Hydrogen in a three-quarter ball with a harmonic potential: hypervirial bounds

In atomic units, H = −½∇² − 1/r + 2r² acts in the 3D continuum region r < 1.5, 0 < φ < 3π/2, with ψ = 0 at r = 1.5 and ψ = 0 on the flat part of the boundary. The wave function is regular at r = 0. Use moments of the density to locate E, the lowest level with the angular factor (sin θ)^(2/3) sin(2φ/3), and its force on the wall at r = R = 1.5, meaning −∂E/∂R at fixed potential. Levels are counted within that sector.

Bounds, including intermediate ones, are rounded outwards (lower ones down, upper ones up), and the e at which the search starts is rounded down. Gaps come from the printed numbers.

With r = 1.5x and e = 4.5E, u = r × (radial function) obeys −u″ + Qu = eu, where Q = (10/9)/x² − 3/x + (81/4)x². Let ∫u² dx = 1 and w = u′(1)². For g(0) = 0, the commutator with g∂ + ∂g gives ⟨Dg⟩ = g(1)w, where Dg = ½g‴ + 2(e − Q)g′ − Q′g. So
  g = x: w = 2e + 3⟨1/x⟩ − 81⟨x²⟩
  g = x²: w = 4e⟨x⟩ − (20/9)⟨1/x⟩ + 9 − (243/2)⟨x³⟩
  g = x³: w = 6e⟨x²⟩ − 13/9 + 15⟨x⟩ − 162⟨x⁴⟩
  g = x⁴: w = 8e⟨x³⟩ + (16/3)⟨x⟩ + 21⟨x²⟩ − (405/2)⟨x⁵⟩
  g = x⁵: w = 10e⟨x⁴⟩ + (190/9)⟨x²⟩ + 27⟨x³⟩ − 243⟨x⁶⟩
  g = x⁶: w = 12e⟨x⁵⟩ + (440/9)⟨x³⟩ + 33⟨x⁴⟩ − (567/2)⟨x⁷⟩
  g = x⁷: w = 14e⟨x⁶⟩ + (275/3)⟨x⁴⟩ + 39⟨x⁵⟩ − 324⟨x⁸⟩
  g = x⁸: w = 16e⟨x⁷⟩ + (1372/9)⟨x⁵⟩ + 45⟨x⁶⟩ − (729/2)⟨x⁹⟩
If Dg > 0 inside and g(1) ≤ 0, the two sides have opposite signs, so no level has that e. Dg is linear in e, so checking two energies excludes all between. The windows below are placed knowing the levels, from local-energy bounds.

The term 2r² is at least 0. Removing the wall at r = 1.5 lowers every level, to the Coulomb level n = 2/3 + 1 = 5/3, so E ≥ −1²/(2·(5/3)²) = −0.1800. The search therefore starts at e = −1.

g = 9x − 23x² + 13x³ has g(1) = −1 and
  x·Dg = e(18x − 92x² + 78x³) + 703/9 − (2032/9)x + 195x² − 729x³ + (5589/2)x⁴ − 2106x⁵.
At e = −1 that is 703/9 − (2194/9)x + 287x² − 807x³ + (5589/2)x⁴ − 2106x⁵, which stays above 2.8 on 0 < x < 1, coming closest near x = 1.
At e = 7 that is 703/9 − (898/9)x − 449x² − 183x³ + (5589/2)x⁴ − 2106x⁵, which stays above 1 on 0 < x < 1, coming closest near x = 0.47.
This excludes −1 ≤ e ≤ 7.

g = x + x² − 25x³ + 56x⁴ − 48x⁵ + 15x⁶ has g(1) = 0 and
  x·Dg = e(2x + 4x² − 150x³ + 448x⁴ − 480x⁵ + 180x⁶) + 7/9 + (406/9)x − (229/3)x² + (245/3)x³ − (4105/6)x⁴ + 4545x⁵ − 11340x⁶ + 11664x⁷ − (8505/2)x⁸.
At e = 7 that is 7/9 + (532/9)x − (145/3)x² − (2905/3)x³ + (14711/6)x⁴ + 1185x⁵ − 10080x⁶ + 11664x⁷ − (8505/2)x⁸, which stays above 0.77 on 0 < x < 1, coming closest near x = 0.
At e = 11 that is 7/9 + (604/9)x − (97/3)x² − (4705/3)x³ + (25463/6)x⁴ − 735x⁵ − 9360x⁶ + 11664x⁷ − (8505/2)x⁸, which stays above 0.64 on 0 < x < 1, coming closest near x = 0.47.
This excludes 7 ≤ e ≤ 11.

g = x + x² − 176x³ + 941x⁴ − 1999x⁵ + 2082x⁶ − 1065x⁷ + 215x⁸ has g(1) = 0 and
  x·Dg = e(2x + 4x² − 1056x³ + 7528x⁴ − 19990x⁵ + 24984x⁶ − 14910x⁷ + 3440x⁸) + 7/9 + (2369/9)x + (7136/3)x² − (202690/9)x³ + (286153/6)x⁴ − 407x⁵ − (3587615/18)x⁶ + 495432x⁷ − 590247x⁸ + 345060x⁹ − (156735/2)x¹⁰.
At e = 25 that is 7/9 + (2819/9)x + (7436/3)x² − (440290/9)x³ + (1415353/6)x⁴ − 500157x⁵ + (7655185/18)x⁶ + 122682x⁷ − 504247x⁸ + 345060x⁹ − (156735/2)x¹⁰, which stays above 0.77 on 0 < x < 1, coming closest near x = 0.
At e = 32 that is 7/9 + (2945/9)x + (7520/3)x² − (506818/9)x³ + (1731529/6)x⁴ − 640087x⁵ + (10803169/18)x⁶ + 18312x⁷ − 480167x⁸ + 345060x⁹ − (156735/2)x¹⁰, which stays above 0.77 on 0 < x < 1, coming closest near x = 0.
This excludes 25 ≤ e ≤ 32.

Local-energy bounds show that the lowest level is the only one between e = 11 and 25, with the next Δ ≈ 35.3 higher. For each degree of g, linear programs extend chains of excluded windows inwards from those two values until the steps become small, each aimed part of the way to the known level and checked exactly. On what is left, any g with g(1) = 1 puts w between the extremes of Dg.
degree | new windows | e ≥ | e ≤ | gap/Δ | w ≥ | w ≤ | seconds
4 | 0 | 11 | 25 | 0.40 | 0 | 32 | 0.06
6 | 3 | 12 | 25 | 0.37 | 10 | 31 | 0.1
8 | 12 | 16.0 | 17.3 | 0.037 | 15.7 | 17.6 | 0.3
10 | 10 | 16.51 | 16.64 | 0.0037 | 16.40 | 16.57 | 0.4
12 | 11 | 16.5735 | 16.5816 | 2.3e-4 | 16.484 | 16.497 | 0.4
14 | 11 | 16.57802 | 16.57881 | 2.2e-5 | 16.4910 | 16.4923 | 0.6
The best of these give 3.68400 ≤ E ≤ 3.68418, and the force w/(2R³) = w/6.75 lies between 2.44311 and 2.44331.

The eigenfunction has e ≈ 16.58, ⟨1/x⟩ ≈ 2.249, ⟨x⟩ ≈ 0.5113 and ⟨x²⟩ ≈ 0.2890 (uncertified), so the first relation reads w ≈ 33.16 + 6.75 − 23.41 ≈ 16.5.